13 + 7 unequal charges on the sphere S² with the Riesz repulsion 1/r²

20 classical particles lie on the unit sphere in ℝ³: 13 of kind A with charge q = 1 and 7 of kind B with charge q = 4. A pair at chord distance r has the energy qq′ times 1/r². Enclose the lowest total energy E₀.

Bounds are rounded outwards (lower ones down, upper ones up). Unless stated otherwise, gaps come from the printed bounds.

With t = x·y = 1 − r²/2, two unit charges have f(t) = 1/(2 − 2t). The zonal polynomials of S² are P₁ = t, P₂ = (3t² − 1)/2, P₃ = (5t³ − 3t)/2, P₄ = (35t⁴ − 30t² + 3)/8, … By the addition theorem, Σ_ij z_i z_j P_k(t_ij) ≥ 0 for any weights z.

First take z = q. Then any h = Σ c_k P_k ≤ f with c₁, c₂, … ≥ 0 gives E₀ ≥ [1681c₀ − 125h(1)]/2, as Σq = 41 and Σq² = 125. That is the Delsarte–Yudin problem for M = 1681/125 ≈ 13.448 equal particles. If their low multipoles vanished, a particle's partners would have Σ t^j = M⟨t^j⟩ − 1, with the uniform average ⟨t^j⟩, that is −1, 3.4827, −1, 1.6896, −1, 0.9211, … The best h of degree m touches f at the nodes t of their Gauss or Radau rule, with weights w, and proves 62.5 Σ w f. The table uses the unrounded t and w.
m | t (w) | f(t) | lower bound
1 | −0.080 (12.45) | 0.4628 | 360
2 | −1 (3.04), 0.217 (9.41) | 0.2500, 0.6385 | 422.9
3 | −0.629 (5.92), 0.418 (6.53) | 0.3069, 0.8585 | 463.7
4 | −1 (1.22), −0.410 (5.86), 0.488 (5.37) | 0.2500, 0.3546, 0.9762 | 476.6
5 | −0.876 (2.24), −0.305 (5.19), 0.506 (5.02) | 0.2666, 0.3833, 1.012 | 479.1

A single h touches f at the same t for all pairs, whatever their charges. Instead give pairs of the kinds a and b their own h_ab = c_ab + Σ G_k[a, b] P_k ≤ f. If the matrices G_k are positive semidefinite, each multipole term T_k = ½ Σ_ij q_i q_j G_k[a_i, a_j] P_k(t_ij) is nonnegative, and E is a constant plus Σ_pairs qq′(f − h_ab) + Σ T_k. A certificate of degree 4, checked in interval arithmetic, is
h_AA = 0.8329 + 1.261 P₁ + 1.078 P₂ + 0.774 P₃ + 0.374 P₄
h_AB = 0.8009 + 1.038 P₁ + 0.765 P₂ + 0.424 P₃ + 0.146 P₄
h_BB = 0.7409 + 0.855 P₁ + 0.543 P₂ + 0.236 P₃ + 0.057 P₄
The G_k pass an exact positivity test, with determinants 0.00071, 0.00013, 0.0029, 2.0×10⁻⁶. The constant is qq′c_ab for each pair, less ½q² Σ_k G_k[a, a] for each particle:
E₀ ≥ 78 × 0.8329 + 364 × 0.8009 + 336 × 0.7409 − 6.5 × 3.487 − 56 × 1.691 = 488.0747.

Semidefinite programs give the best certificates. The middle columns are the dual optimum's nearest shell with at least 0.05 partners, as t (partners), and are uncertified.
degree | A around A | A around B | B around B | lower bound | seconds
1 | 0.022 (12) | −0.053 (13) | −0.134 (6) | 360 | 0.05
2 | 0.359 (8.09) | 0.255 (10.35) | 0.135 (4.41) | 425.5 | 0.07
4 | 0.696 (5.18) | 0.545 (5.1) | 0.346 (3.1) | 488.4 | 0.1
5 | 0.762 (3.58) | 0.586 (4.8) | 0.342 (2.96) | 497.41 | 0.2
7 | 0.787 (2.03) | 0.614 (5.38) | 0.343 (2.17) | 501.26 | 0.2
12 | 0.775 (1.76) | 0.628 (5.38) | 0.397 (1.33) | 502.57 | 0.4
20 | 0.774 (1.78) | 0.628 (5.36) | 0.397 (1.33) | 502.58 | 0.7

The best of 800 numerical descents (point group C1) has its nearest pairs in these ranges (up to four in a row).
pairs | t (partners) | energy of all such pairs
A around A | 0.81 to 0.71 (2.46), 0.62 (0.15), 0.38 to 0.28 (1.54), 0.21 to 0.07 (1.38) | 65.491
A around B | 0.67 to 0.57 (4.29), 0.23 to −0.05 (3), −0.16 to −0.24 (0.71), −0.35 to −0.52 (2.29) | 261.313
B around B | 0.42 to 0.34 (2), 0.06 (0.29), −0.005 to −0.06 (0.57), −0.12 to −0.16 (0.86) | 177.118
So 502.58 ≤ E₀ ≤ 503.93. Relative to the upper bound, the gap is 4.9% with a single h of degree 5, and with matrices 29% at degree 1, 16% at 2, 3.1% at 4, 1.3% at 5, 0.53% at 7, 0.27% at 12 and 0.27% at 20.

From unrounded values, the last gap comes from f − h on AB pairs (27%), T₁ (17%), T₂ (12%), f − h on AA pairs (11%) and other terms, each no larger (33% in all). In the degree-20 certificate, the top eigenvectors of G₁, G₂, …, times the charges, weight a B 3.01, 2.5, 1.94, 1.31, 0.65, −0.09, −0.8, −1.56 times as much as an A, against the charge ratio 4.